A static Holstein distortion of the Kondo lattice model on a chain with four-rings and six sites per cell at n = 1

Spin-½ electrons move on an infinite one-dimensional lattice with sites A, B, C, D, E and F in each cell. Each site i also has a localized spin ½, labelled i′. Each cell's bonds, with the far end's cell offset in brackets, are of three types:
  α: A–B, A–E, D–E, D–B(1)
  β: A–C, D–F
  γ: A–F, C–D, D–C(1), F–A(1)
Coordination numbers are 5 for A and D, 2 for B and E, and 3 for C and F.

  H = −Σ_bonds t T_ij + Σ_sites J_K S_i·S_i′,

with q_i = n_i − 1, T_ij = Σ_σ (c†_iσ c_jσ + h.c.) and S_i the spin at i. Here t = 1 and J_K = 1.5. There is n = 1 electron per site, and e is the ground-state energy per site. A static distortion adds u n_i to H on C, and subtracts it on F, at an elastic cost Ku² per site, with |u| ≤ 4. For which K does the minimum of Φ = e(u) + Ku² provably lie at u ≠ 0, and where?

Bounds on e, Φ and |u| are rounded outwards (lower ones down, upper ones up), and the limits on K down. Gaps come from the printed numbers.

Lower bounds come from Anderson's argument. In a symmetry-averaged state equivalent terms have equal means, so one cell of H − μ Σ q_i has the same mean as any cluster operator h with the same total coefficient for each type of term. That mean is at least the lowest level of h over all particle numbers, or the sum of these if several clusters share h. The equivalent sites are A ~ D, B ~ E and C ~ F. At u ≠ 0 only the symmetries that keep the distortion count, so some types split. The coefficients are optimized on the sites A0 C0 D0 E0 (I) and A0 D0 F0 A1 (II), and then on A0 C0 D0 E0 F0, in 2 s a point. Sites are named by position, so B1 is site B of cell 1. Upper bounds are from matrix-product states of bond dimension up to 56. The gap between the two is given relative to the energy 0.619 that the undistorted trial state gains over uncorrelated sites, filled at random so as to minimize just the on-site terms. At u = 0 these have energy −1.125.

At u = 0, with sites numbered from 1 as listed, the coefficients on four sites round to
  h on I = −1.76 T_14 − 2.24 T_34 − 1.05 T_12 − 1.64 T_23 + 0.91 S_1·S_1′ + 2.09 S_3·S_3′ + 3 S_4·S_4′ + 0.42 S_2·S_2′.
  h on II = −0.95 T_23 − 2.36(T_13 + T_34)/2 + 2.58 S_3·S_3′.
With 0, 1, 2, … electrons the lowest levels are about 0.00, −4.61, −7.46, −8.40, −8.909, −8.40, −7.46, −4.61, 0.00 on I; 0.00, −3.12, −4.071, −4.071, −4.071, −4.071, −4.071, −3.12, 0.00 on II. The proved minima give e ≥ [−8.9092 − 4.0714]/6 ≥ −2.164.

At u = 2, the coefficients on four sites, at μ = 0, round to
  h on I = −2 T_14 − T_12 − 2 T_23 − 2 T_34 + 0.96 S_1·S_1′ + 3 S_4·S_4′ + 1.5 S_2·S_2′ + 1.31 S_3·S_3′ + 2 q_2 + 0.14 q_1 + 0.12 q_3.
  h on II = −2(T_13 + T_34)/2 − T_23 + 0.54(S_1·S_1′ + S_4·S_4′)/2 + 0.19 S_2·S_2′ + 1.5 S_3·S_3′ − 2 q_3 − 0.14(q_1 + q_4)/2 − 0.12 q_2.
The levels are about −2.26, −6.68, −9.21, −9.858, −9.855, −8.96, −6.76, −2.80, 2.26 on I; 2.26, −1.65, −3.85, −4.11, −4.315, −4.316, −4.21, −3.57, −2.26 on II. The proved minima give e ≥ [−9.8584 − 4.3159]/6 ≥ −2.363.

The table's other lower bounds, including all those on 5 sites, come from separate certificates that are not shown. Unless stated otherwise, what follows uses the better lower bound in each row.
u | lower bound, 4 sites | lower bound, 5 sites | upper bound | gap
0 | −2.164 | −2.087 | −1.744 | 55%
0.25 | −2.227 | −2.089 | – | –
0.5 | −2.229 | −2.096 | −1.751 | 56%
1 | −2.246 | −2.122 | −1.778 | 56%
1.5 | −2.291 | −2.169 | −1.850 | 52%
2 | −2.363 | −2.238 | −1.976 | 42%
2.5 | −2.457 | −2.339 | −2.114 | 36%
3 | −2.570 | −2.473 | −2.259 | 35%
4 | −2.828 | −2.762 | – | –

The lattice distorts if some trial state has Φ below the lower bound at u = 0:
  u = 0.5: −1.751 is too high
  u = 1: −1.778 is too high
  u = 1.5: −1.850 is too high
  u = 2: −1.976 is too high
  u = 2.5: (−2.087 + 2.114)/2.5² proves it for K < 0.004
  u = 3: (−2.087 + 2.259)/3² proves it for K < 0.019
So u ≠ 0 for every K < 0.019. The bound from four sites would reach K < 0.010. If the trial energy at u = 0 were exact, the limit would be 0.059.

A symmetry reverses u, and e is concave in u since H is linear in it. So between grid points e lies above the chords of the lower bounds. At K = 0.015 the best trial state has Φ ≤ −2.259 + 0.015 × 3² ≤ −2.124.
range of u | slope of the chord | Φ is at least | verdict
0 to 0.25 | −0.008 | −2.089 | excluded
0.25 to 0.5 | −0.028 | −2.093 | excluded
0.5 to 1 | −0.052 | −2.107 | excluded
1 to 1.5 | −0.094 | −2.136 | possible
1.5 to 2 | −0.138 | −2.178 | possible
2 to 2.5 | −0.202 | −2.246 | possible
2.5 to 3 | −0.268 | −2.338 | possible
3 to 4 | −0.289 | −2.522 | possible
Solving for the crossings, and rounding outwards, leaves 1.28 ≤ |u| ≤ 4.

At K = 0.011, u = 3 gives Φ ≤ −2.160, which leaves 1.65 ≤ |u| ≤ 4. At K = 0.03, u = 3 gives Φ ≤ −1.989, which leaves every u. At K = 0.1, u = 0 gives Φ ≤ −1.744, which leaves |u| ≤ 2.4.